LiHe⁴⁺ at a bond length of 1, lowest π state: finding a lower bound with a short, complete proof

An electron moves around two fixed nuclei on the z axis: A, of charge 3, at z = −0.5, and B, of charge 2, at z = 0.5. Its distances are a from A and b from B. E is the lowest level with angular momentum 1 about the z axis. In atomic units, without the constant Coulomb energy between A and B,
  H = −∇²/2 + V, with V = −3/a − 2/b.
A large variational calculation gives a computed E, which guides the searches but is not used in the proofs. The task is to prove a lower bound without a basis set, and to find an upper bound.

Use the prolate spheroidal coordinates λ = a + b and μ = a − b, and let p = λ² − μ², so that λ ≥ 1, −1 ≤ μ ≤ 1 and V = 2μ/p − 10λ/p. The lowest state is unique and has no nodes beyond those that its symmetry forces, so it is χ times a function of λ and μ, where χ = x + iy. As ∇²χ = 0, ∇²(χf) = χΔf, where Δf = ∇²f + 2∇χ·∇f/χ. Then
  |∇λ|² = 4(λ² − 1)/p, |∇μ|² = 4(1 − μ²)/p, ∇λ·∇μ = 0, Δλ = 16λ/p, Δμ = −16μ/p.

The local energy of φ = χ exp(−S) is
  W = Hφ/φ = V + ΔS/2 − |∇S|²/2.
For any state ψ of this form, integration by parts gives ⟨ψ|H − W|ψ⟩ = ∫|∇ψ − ψ∇φ/φ|²/2 ≥ 0, so E ≥ inf W (Barta's inequality). Here S must be finite inside the region. It may have cusps, but no kink across a surface, which would add a delta function to W. To be checked by hand, the proof must be short, so allow at most 25 terms in the numerator of W minus a constant, as one fraction in λ and μ. Limits are for ε → 0⁺. Proved bounds are rounded outwards, the window comes from the printed bounds, and its percentage is rounded up.

A beam search adds simple terms to S one at a time, within that limit, with constants sized from the variational calculation. At each step it keeps up to three forms of S, judged by their gap to the computed E and the length of the numerator, and in all it tries about 30. The steps below retrace the winning form, and show in hindsight that all but the last fall short of the final bound. Each new term is compared with others that are picked afterwards, from those that do clearly worse, or from the best few of those that are too long for the search.

Start with S = αλ + βμ, for which
  W = −2α²(λ² − 1)/p − 2β²(1 − μ²)/p + 2(4α − 5)λ/p + 2(1 − 4β)μ/p.
A search over simple configurations finds a few that bound inf W from above.
  At λ = 1, μ = 1 − ε (at B), εW tends to C₁ = 4α − 4β − 4, which must not be negative.
  At λ = 3, μ = −1 (on the axis, 1.0 from A), W is W₁ = −2α² + 3α + β − 4.
So inf W ≤ W₁ + C₁/4 = −2α² + 4α − 5 = −3 − 2(α − 1)². Whatever the coefficients, that is at most −3.

Some candidates for a term γf, with all the coefficients optimized (computed):
  f | terms in the numerator | best γ | inf W
  1/(3 + μ) | 17 | −3.9 | −2.68
  μ²/(0.5 + μ²) | 21 | −0.24 | −2.88
  μ³ | 8 | no gain (meaning under about 1% of what is left to gain)
  μ⁴ | 10 | −0.10 | −2.72
The winning form has f = 1/(3 + μ), for which Δf = (16μ/(3 + μ)² + 8(1 − μ²)/(3 + μ)³)/p, so that S = αλ + βμ + γ/(3 + μ) and
  W = −2α²(λ² − 1)/p + 2(4α − 5)λ/p + 2(1 − 4β)μ/p + 8γμ/(p(3 + μ)²) + 4γ(1 − μ²)/(p(3 + μ)³) − 2(1 − μ²)(β − γ/(3 + μ)²)²/p.
A search over simple configurations finds a few that bound inf W from above.
  At λ = 2, μ = −0.5 (0.75 from A), W is W₁ = −8α²/5 − 2β²/5 + 16βγ/125 − 32γ²/3125 + 64α/15 + 16β/15 − 224γ/1875 − 28/5.
  At λ = 3, μ = 1 (on the axis, 1.0 from B), W is W₂ = −2α² + 3α − β + γ/16 − 7/2.
So inf W ≤ 975W₁/1487 + 512W₂/1487 = −2584α²/1487 − 390β²/1487 + 624βγ/7435 − 1248γ²/185875 + 5696α/1487 + 528β/1487 − 2112γ/37175 − 7252/1487, which is concave. Whatever the coefficients, that is at most −2.645.

Some candidates for a term δf, with all the coefficients optimized (computed):
  f | terms in the numerator | best δ | inf W
  1/(2 + μ) | 29 | 1.2 | −2.641
  μ⁴ | 23 | −0.028 | −2.657
Another candidate within the limit, μ³, does better at this step. But the winning form has f = μ⁴, for which Δf = 16(3μ² − 7μ⁴)/p, so that S = αλ + βμ + γ/(3 + μ) + δμ⁴ and
  W = −2α²(λ² − 1)/p + 2(4α − 5)λ/p + 2(1 − 4β)μ/p + 24δμ²(1 − μ²)/p − 32δμ⁴/p + 8γμ/(p(3 + μ)²) + 4γ(1 − μ²)/(p(3 + μ)³) − 2(1 − μ²)(β + 4δμ³ − γ/(3 + μ)²)²/p.
A search over simple configurations finds a few that bound inf W from above.
  At λ = 2, μ = −0.5 (0.75 from A), W is W₁ = −8α²/5 − 2β²/5 + 16βγ/125 + 2βδ/5 − 32γ²/3125 − 8γδ/125 − δ²/10 + 64α/15 + 16β/15 − 224γ/1875 + 2δ/3 − 28/5.
  At λ = 2, μ = 0.5 (0.75 from B), W is W₂ = −8α²/5 − 2β²/5 + 16βγ/245 − 2βδ/5 − 32γ²/12005 + 8γδ/245 − δ²/10 + 64α/15 − 16β/15 + 544γ/5145 + 2δ/3 − 76/15.
  At λ = 3, μ = 1 (on the axis, 1.0 from B), W is W₃ = −2α² + 3α − β + γ/16 − 4δ − 7/2.
  At λ = 3, μ = −1/3 (1.3 from A), W is W₄ = −9α²/5 − β²/5 + 9βγ/160 + 8βδ/135 − 81γ²/20480 − γδ/120 − 16δ²/3645 + 27α/10 + 3β/10 − 27γ/1280 + 2δ/9 − 69/20.
So inf W ≤ 13W₁/30 + W₂/5 + 2W₃/15 + 7W₄/30 = −17α²/10 − 3β²/10 + 480119βγ/5880000 + 217βδ/2025 − 5433524711γ²/921984000000 − 102079γδ/4410000 − 563δ²/8748 + 3359α/900 + 167β/900 − 134399021γ/4939200000 − 8δ/135 − 2827/600, which is concave. Whatever the coefficients, that is at most −2.63.

Some candidates for a term ηf, with all the coefficients optimized (computed):
  f | terms in the numerator | best η | inf W
  μ³ | 23 | −0.054 | −2.609
  ln(λ² + μ²) | 67 | −0.051 | −2.627
The winning form has f = μ³, for which Δf = 24(μ − 3μ³)/p, so that S = αλ + βμ + γ/(3 + μ) + δμ⁴ + ημ³.
The optimum has α ≈ 1.07, β ≈ −0.110, γ ≈ −3.45, δ ≈ 0.0156 and η ≈ −0.0537. To leave room to round the coefficients, aim for E ≥ −2.61. No short proof of that is found, so settle for E ≥ −2.62.

Round the coefficients to fractions one at a time, optimizing the rest again. Repeat with larger denominators, and keep the shortest proof found. With S = 1.075λ − 0.1μ − 3.4/(3 + μ) + 0.01μ⁴ − 0.05μ³,
  p(V + 2.62) = 2.62λ² − 10λ + 2μ − 2.62μ²
  pΔS/2 = 8.6λ + 0.2μ + 0.24μ² + 1.8μ³ − 0.56μ⁴ − 27.2μ/(3 + μ)² − 13.6/(3 + μ)³ + 13.6μ²/(3 + μ)³
  p|∇S|²/2 = 2.31125(λ² − 1) + 2(1 − μ²)(−0.1 − 0.15μ² + 0.04μ³ + 3.4/(3 + μ)²)²
The variables separate, as p(W + 2.62) = F + G with
  F = 2.31125 − 1.4λ + 0.30875λ²
  G = 2.2μ − 2.38μ² + 1.8μ³ − 0.56μ⁴ − 27.2μ/(3 + μ)² − 13.6/(3 + μ)³ + 13.6μ²/(3 + μ)³ − 2(1 − μ²)(−0.1 − 0.15μ² + 0.04μ³ + 3.4/(3 + μ)²)²
Numerically, F is lowest near λ = 2.27, at 0.724, and G near μ = 0.53, at −0.685. As p > 0, it is enough to prove F ≥ 0.7 and G ≥ −0.7.
Clearing the denominators of F,
  N = 800(F − 0.7) = 1289 − 1120λ + 247λ²
Put λ = 1 + w, with w ≥ 0. Then
  N = 416 − 626w + 247w²
    Its terms come closest to cancelling near w = 1.3, so try simple squares, including some that are small there, and choose among them by linear programming:
    = 22(4 − 3w)² + 49(1 − w)² + 15
Clearing the denominators of G,
  M = 5000(3 + μ)⁴(0.7 + G) = 17000 + 7000μ − 67500μ² − 8600μ³ + 137195μ⁴ + 25620μ⁵ − 22921μ⁶ − 5888μ⁷ − 2623μ⁸ − 2204μ⁹ − 367μ¹⁰ + 72μ¹¹ + 16μ¹²
Put μ = 2v − 1, with 0 ≤ v ≤ 1. Then
  M = 44800 − 405504v + 1166336v² − 277504v³ − 2039296v⁴ + 696256v⁵ + 2203968v⁶ − 1167360v⁷ − 835072v⁸ + 975872v⁹ − 105472v¹⁰ − 245760v¹¹ + 65536v¹²
    Its terms come closest to cancelling near v = 0.8, so try simple squares, including some that are small there, and choose among them by linear programming:
    = (2 − 11v + 12v²)²(5386 + 24000v + 2141v²)/4 + 36320(1 − 4v)²(1 − v)² + (1 − v²)(3 − 4v)²(591 + 83200v³ + 32560v⁶ + 14694v⁷)/2 + v³(1 − v)²(2 − 3v²)²(39706 + 7257v³) + 869/2 + 34v + 8v² + 7v³ + 27v⁴/4 + 10v⁵ + 11v⁷ + 60v⁸ + 2201v⁹ + 451v¹⁰ + 2418v¹¹ + 223v¹²
In the final forms, every term is a product of squares and of factors that are nonnegative in the allowed ranges, so W ≥ −2.62 everywhere, and E ≥ −2.62.

For an upper bound, try ψ = χP exp(−S), with S = αλ and P a polynomial. With the parameters optimized (computed), a constant polynomial gives −2.5389.
For one more term in it, 10 candidates are tried. The best, and a few of those that do clearly worse, would give:
  λ: −2.5394
  μ: −2.5613
  λμ: −2.5553
Keep μ.
The other nine are tried for the next term, and are listed in the same way:
  μ²: −2.5661
  μ⁴: −2.5649
  λ: −2.5614
  μ³: −2.5614
  λμ²: −2.5653
Keep μ².

Take S = 14λ/13 and P = 7 − 2μ + μ². By the variational principle E ≤ ⟨WP² + |∇P|²/2⟩/⟨P²⟩, where ⟨X⟩ is the mean of X with weight |χ|² exp(−2S). Here
  W = V + ΔS/2 − |∇S|²/2 = 2(196 − 117λ + 169μ − 196λ²)/(169p)
  P² = 49 − 28μ + 18μ² − 4μ³ + μ⁴
  |∇P|²/2 = 8(1 − 2μ + 2μ³ − μ⁴)/p
The volume element times |χ|² is proportional to (1 − μ²)(λ² − 1)(λ² − μ²), with μ from −1 to 1 and λ from 1 to ∞. Every integrand is then a polynomial times exp(−kλ), and the integrals Aₙ of λⁿ exp(−kλ) obey Aₙ = A₀ + nAₙ₋₁/k.
With the exact means, ⟨P²⟩ ≈ 52.50240 and ⟨WP² + |∇P|²/2⟩ ≈ −134.7158, which proves E ≤ −2.5658.

Together, −2.62 ≤ E ≤ −2.5658, a window of 0.0542. The continuum for this symmetry starts at 0, so the state is bound, and the window is at most 2.2% of its binding energy.